The mixture A₂₀B₆ in a one-dimensional trap, with contact forces

20 bosons A of mass 6 and six bosons B of mass 1 move in ℝ, each with p²/2m + ½mx² (ħ = ω = 1). A pair at distance r has V = −0.1δ(r) for AA, V = 0.2δ(r) for AB and V = 0.05δ(r) for BB. E is the ground-state energy.

Bounds, including those on the pairs' levels, are rounded outwards (lower ones down, upper ones up). The gap and percentages come from the printed numbers.

The total mass is 120 + 6 = 126. Post's identity makes H − 1/2 a sum of pair terms ½wp² + ½kr² + V, with k = mm′/126 and w = (m + m′)²/(126mm′). For gδ(r) the lowest level is η√(wk), where 2Γ(¾ − η/2)/Γ(¼ − η/2) = −γ and γ = g/(w³k)^¼.
pair | number | k | w | √(wk) | γ | η | level ≥
AA | 190 | 2/7 | 2/63 | 0.09524 | −1.81865 | −1.5859 | −0.1511
AB | 120 | 1/21 | 7/108 | 0.05556 | 3.333 | 1.2135 | 0.0674
BB | 15 | 1/126 | 2/63 | 0.01587 | 2.227 | 1.1130 | 0.0176
So E ≥ 0.5 − 190 × 0.1511 + 120 × 0.0674 + 15 × 0.0176 = −19.8570.

The internal kinetic energy of A₂₀ and B₆ can be reshared, since any normalized mix of pᵢ − P/N, pⱼ − P′/N′ and two species' relative momentum is conjugate to r, with P and P′ their total momenta. A share s from N bosons of total mass M gives like pairs w = 4s/M, and n unlike pairs √w = Σ√(s(N − 1)²/Mn) + √((M + M′)²/126MM′n). A gives 0.996 (was 20/21) to AA and 0.004 (was 1/21) to AB; B gives 0.964 (was 20/21) to AB and 0.036 (was 1/21) to BB (30 ms to optimize).
pair | w, rounded down | √(wk) | γ | η | level ≥
AA | 0.996 × 1/30 ≥ 0.033200 | 0.09739 | −1.7586 | −1.4746 | −0.1437
AB | [√(0.004 × 361/14400) + √(0.964 × 5/144) + √(7/4800)]² ≥ 0.053433 | 0.05044 | 3.852 | 1.2453 | 0.0628
BB | 0.036 × 2/3 ≥ 0.024000 | 0.01380 | 2.747 | 1.1673 | 0.0161
Now E ≥ 0.5 − 190 × 0.1437 + 120 × 0.0628 + 15 × 0.0161 = −19.0255.

From above take exp(−½Σar²), with a = 1.27 for AA, 0.015 for AB and 0.00728 for BB. A pair has ⟨r²⟩ = (1/2)R and ⟨δ⟩ = 1/√(πR), where R is its resistance in a network of conductances a. Modes within A have stiffness 20 × 1.27 + 6 × 0.015 = 25.49 and within B have stiffness 20 × 0.015 + 6 × 0.00728 = 0.34368. Energies are rounded up.
pair | R | (1/4)a(1/m + 1/m′) | (1/4)kR | ⟨V⟩ | all such pairs
AA | 2/25.49 ≈ 0.07846 | 0.1059 | 0.0057 | −0.2014 | −17.0620
AB | (19/20)/25.49 + (5/6)/0.34368 + 1/1.800 ≈ 3.018 | 0.0044 | 0.0360 | 0.0650 | 12.6480
BB | 2/0.34368 ≈ 5.819 | 0.0037 | 0.0116 | 0.0117 | 0.4050
With the centre of mass, E ≤ −3.5090.

So −19.0255 ≤ E ≤ −3.5090. The gap 15.5165 is 34% of the trial state's Σ|⟨V⟩| = 46.2, and resharing closed 5% of Post's. Gaussians of the unrounded widths overshoot the reshared levels by totals of 10.2189 for AA, 5.1152 for AB and 0.1235 for BB, leaving 0.0589 for the trial state's extra kinetic energy and rounding. Attraction wins, as E is below the free 13. Without the trap this state has internal energy −9.586 or less, so some of the atoms bind by themselves.

Changing only AB gives:
V for AB | A's share to AB | Post | reshared | upper
−0.2δ(r) | 0.154 | −64.833 | −61.145 | −37.596
0.1δ(r) | 0.002 | −21.057 | −20.037 | −7.789
0.4δ(r) | 0.006 | −19.005 | −18.315 | 3.408